A quantum dot of 21 unit cubes in two layers

Layer 1:
A · · · ·
B C D E ·
F G H I ·
J K · · ·

Layer 2:
· · · · ·
L M N O P
Q R S T ·
· U · · ·

Layers are stacked along z, with x to the right and y up the page. Bound the lowest eigenvalue λ of the continuum −∇² in the union of A to U, with ψ = 0 on its surface. Where is the coarse lower bound's slack?

Bounds are rounded outwards (lower ones down, upper ones up). Gaps come from the printed bounds.

Enlarging the dot lowers λ, so the enclosing 5×4×2 box gives λ ≥ π²(1/25 + 1/16 + 1/4) ≥ 3.479. The ball of the same volume 21, with a radius just under 1.7115, lies lower too (Faber–Krahn), so λ ≥ π²/1.7115² ≥ 3.369. Along a wall-to-wall chord of length ℓ, the kinetic energy is at least π²/ℓ² per unit probability. Summed over the axis-parallel chords through a point, 1/ℓ² is 1/16 + 1/16 + 1/4 = 3/8 in B and F; 1/25 + 1/9 + 1/4 = 361/900 in M; 1/16 + 1/9 + 1/4 = 61/144 in C, G and R; 1/25 + 1/4 + 1/4 = 27/50 in L, N and O; 1/16 + 1/4 + 1/4 = 9/16 in D, E, H, I, Q, S and T; 1/9 + 1/4 + 1/4 = 11/18 in K; and no less in A, J, P and U. So λ ≥ 3π²/8 ≥ 3.701.

A plane section, which costs at least its own lowest level (certified separately), can replace two of the chords. Each cube then pays for its section and for the chord normal to it.

normal | sections and their lower bounds | a cheapest cube | λ ≥
x | CGKMRU 3.56; ABFJLQ 4.48; DHNS, EIOT 4.93; P 19.73 | M: 3.56 + π²/25 | 3.95
y | BCDELMNOP 3.05; FGHIQRST 3.08; JKU 9.58; A 19.73 | B: 3.05 + π²/16 | 3.66
z | ABCDEFGHIJK 2.49; LMNOPQRSTU 2.86 | B: 2.49 + π²/4 | 4.95

The inscribed 4×2×2 box BCDEFGHILMNOQRST gives λ ≤ 9π²/16 ≤ 5.552. A better trial state mixes the normalized ground states of three boxes, each extended by zero: u₁ on BCDEFGHILMNOQRST (4×2×2, level 5.552), u₂ on BCFGJK (2×3×1, level 13.44) and u₃ on CGKMRU (1×3×2, level 13.44). Where they overlap, (∫uᵢuⱼ, ∫∇uᵢ·∇uⱼ) is (0.291, 1.23) for u₁u₂; (0.469, 1.97) for u₁u₃; (0.360, 2.18) for u₂u₃. These are rounded to the safe side, and ψ = 20u₁ + u₂ + 2u₃ has ∫ψ² ≥ 455.6 and ∫|∇ψ|² ≤ 2503.52, so λ ≤ 5.495.

Hersch's method gives each shared face its own number p, and adds p∫ψ² over that face to the energy on one side and −p∫ψ² on the other, which changes nothing in total. Each cube then separates into intervals with these Robin coefficients at their ends (∞ at walls), and λ is at least the lowest cube's level. The table gives each interval's two coefficients and its ground state, with rounded constants and coordinates measured within the cube, and adds up the exact levels, each rounded down.

cube | x ends: ground state | y | z | level ≥
A | (∞, ∞): sin(πx) | (−3.82, ∞): sinh(3.82(1−y)) | (∞, ∞): sin(πz) | 9.86 − 14.57 + 9.86 = 5.15
B | (∞, −0.51): sin(1.15x) | (−0.26, 3.82): sin(1.06(1−y) + 0.27) | (∞, 0.11): sin(1.64z) | 1.33 + 1.12 + 2.68 = 5.13
C | (0.51, 0.13): cos(0.760x − 0.59) | (−0.2, ∞): sin(1.43(1−y)) | (∞, 0.02): sin(1.58z) | 0.57 + 2.05 + 2.50 = 5.12
D | (−0.13, 0.89): cos(0.714x + 0.18) | (−0.15, ∞): sin(1.47(1−y)) | (∞, 0): sin(πz/2) | 0.51 + 2.15 + 2.46 = 5.12
E | (−0.89, ∞): sin(0.568(1−x)) | (0.06, ∞): sin(1.61(1−y)) | (∞, −0.11): sin(1.50z) | 0.32 + 2.58 + 2.24 = 5.14
F | (∞, −0.75): sin(0.845x) | (1.82, 0.26): sin(1.20y + 0.58) | (∞, 0.28): sin(1.73z) | 0.71 + 1.44 + 2.99 = 5.14
G | (0.75, 0.52): cos(1.07x − 0.61) | (1.89, 0.2): sin(1.18y + 0.56) | (∞, 0.07): sin(1.61z) | 1.13 + 1.39 + 2.60 = 5.12
H | (−0.52, 0.86): sinh(0.310(1−x) + 0.38) | (∞, 0.15): sin(1.66y) | (∞, 0.01): sin(1.58z) | −0.10 + 2.75 + 2.48 = 5.13
I | (−0.86, ∞): sin(0.639(1−x)) | (∞, −0.06): sin(1.53y) | (∞, −0.04): sin(1.54z) | 0.40 + 2.34 + 2.38 = 5.12
J | (∞, −1.54): sinh(1.34x) | (∞, −1.82): sinh(1.70y) | (∞, ∞): sin(πz) | −1.81 − 2.91 + 9.86 = 5.14
K | (1.54, ∞): sin(2.18(1−x)) | (∞, −1.89): sinh(1.79y) | (∞, 0.62): sin(1.89z) | 4.77 − 3.20 + 3.56 = 5.13
L | (∞, −0.59): sin(1.06x) | (−0.33, ∞): sin(1.33(1−y)) | (−0.11, ∞): sin(1.50(1−z)) | 1.13 + 1.76 + 2.24 = 5.13
M | (0.59, 0.13): cos(0.798x − 0.64) | (−0.19, ∞): sin(1.44(1−y)) | (−0.02, ∞): sin(1.56(1−z)) | 0.63 + 2.07 + 2.42 = 5.12
N | (−0.13, 0.91): cos(0.722x + 0.18) | (−0.15, ∞): sin(1.47(1−y)) | (0, ∞): cos(πz/2) | 0.52 + 2.15 + 2.46 = 5.13
O | (−0.91, 3.82): sinh(0.539(1−x) + 0.14) | (0.15, ∞): sin(1.66(1−y)) | (0.11, ∞): sin(1.64(1−z)) | −0.30 + 2.75 + 2.68 = 5.13
P | (−3.82, ∞): sinh(3.82(1−x)) | (∞, ∞): sin(πy) | (∞, ∞): sin(πz) | −14.57 + 9.86 + 9.86 = 5.15
Q | (∞, −0.94): sin(0.422x) | (∞, 0.33): sin(1.76y) | (−0.28, ∞): sin(1.37(1−z)) | 0.17 + 3.08 + 1.87 = 5.12
R | (0.94, 0.5): cos(1.12x − 0.70) | (2.44, 0.19): sin(1.25y + 0.47) | (−0.07, ∞): sin(1.52(1−z)) | 1.25 + 1.55 + 2.32 = 5.12
S | (−0.5, 0.85): sinh(0.259(1−x) + 0.31) | (∞, 0.15): sin(1.66y) | (−0.01, ∞): sin(1.56(1−z)) | −0.07 + 2.75 + 2.44 = 5.12
T | (−0.85, ∞): sin(0.661(1−x)) | (∞, −0.15): sin(1.47y) | (0.04, ∞): sin(1.60(1−z)) | 0.43 + 2.15 + 2.54 = 5.12
U | (∞, ∞): sin(πx) | (∞, −2.44): sinh(2.40y) | (−0.62, ∞): sin(1.03(1−z)) | 9.86 − 5.77 + 1.05 = 5.14

Hence λ ≥ 5.12, set by C, D, G, I, M, Q, R, S and T, which beats the planes' 4.95. Subdividing tightens this. Each row below uses the optimal p on its grid for the lower bound, and Rayleigh–Ritz with piecewise triquadratic functions for the upper one. Graded parts grow as 1:3:5 from both ends.

parts per side | numbers p | functions | lower | upper | gap/upper | time
1 | 35 | 77 | 5.14 | 5.35 | 3.9% | 10 ms
2 equal | 392 | 939 | 5.18 | 5.30 | 2.3% | 70 ms
4 equal | 3584 | 9047 | 5.232 | 5.285 | 1.0% | 1.0 s
4 graded | 3584 | 9047 | 5.246 | 5.282 | 0.68% | 1.2 s
6 graded | 12600 | 32387 | 5.261 | 5.279 | 0.34% | 14 s

With undivided cubes, the best p makes all 21 levels equal, and their Lagrange multipliers act as probabilities. On the best trial state the 21 inequalities have a total slack of 5.279 − 5.14 ≈ 0.14. The shares, uncertified, are:

cube | multiplier | trial probability | slack
G | 15.5% | 14.2% | 25.8%
R | 14.6% | 13.4% | 28.1%
C | 9.2% | 9.9% | 0.6%
M | 9.1% | 9.8% | 0.2%
H | 8.1% | 8.6% | 3.7%
S | 8.1% | 8.6% | 3.4%
D, N (each) | 7.2% | 7.9% | 0.2%
F | 4.2% | 3.7% | 10.3%
Q | 3.3% | 3.1% | 3.5%
B | 2.8% | 2.7% | 6.5%
L | 2.6% | 2.5% | 0.6%
O | 1.5% | 1.6% | 2.4%
T | 1.3% | 1.6% | 0.2%
I | 1.3% | 1.6% | <0.1%
E | 1.4% | 1.6% | 0.2%
K | 1.3% | 0.7% | 7.4%
U | 0.8% | 0.4% | 3.2%
J | 0.4% | 0.2% | 2.4%
A | 0.1% | <0.1% | 0.8%
P | <0.1% | <0.1% | 0.3%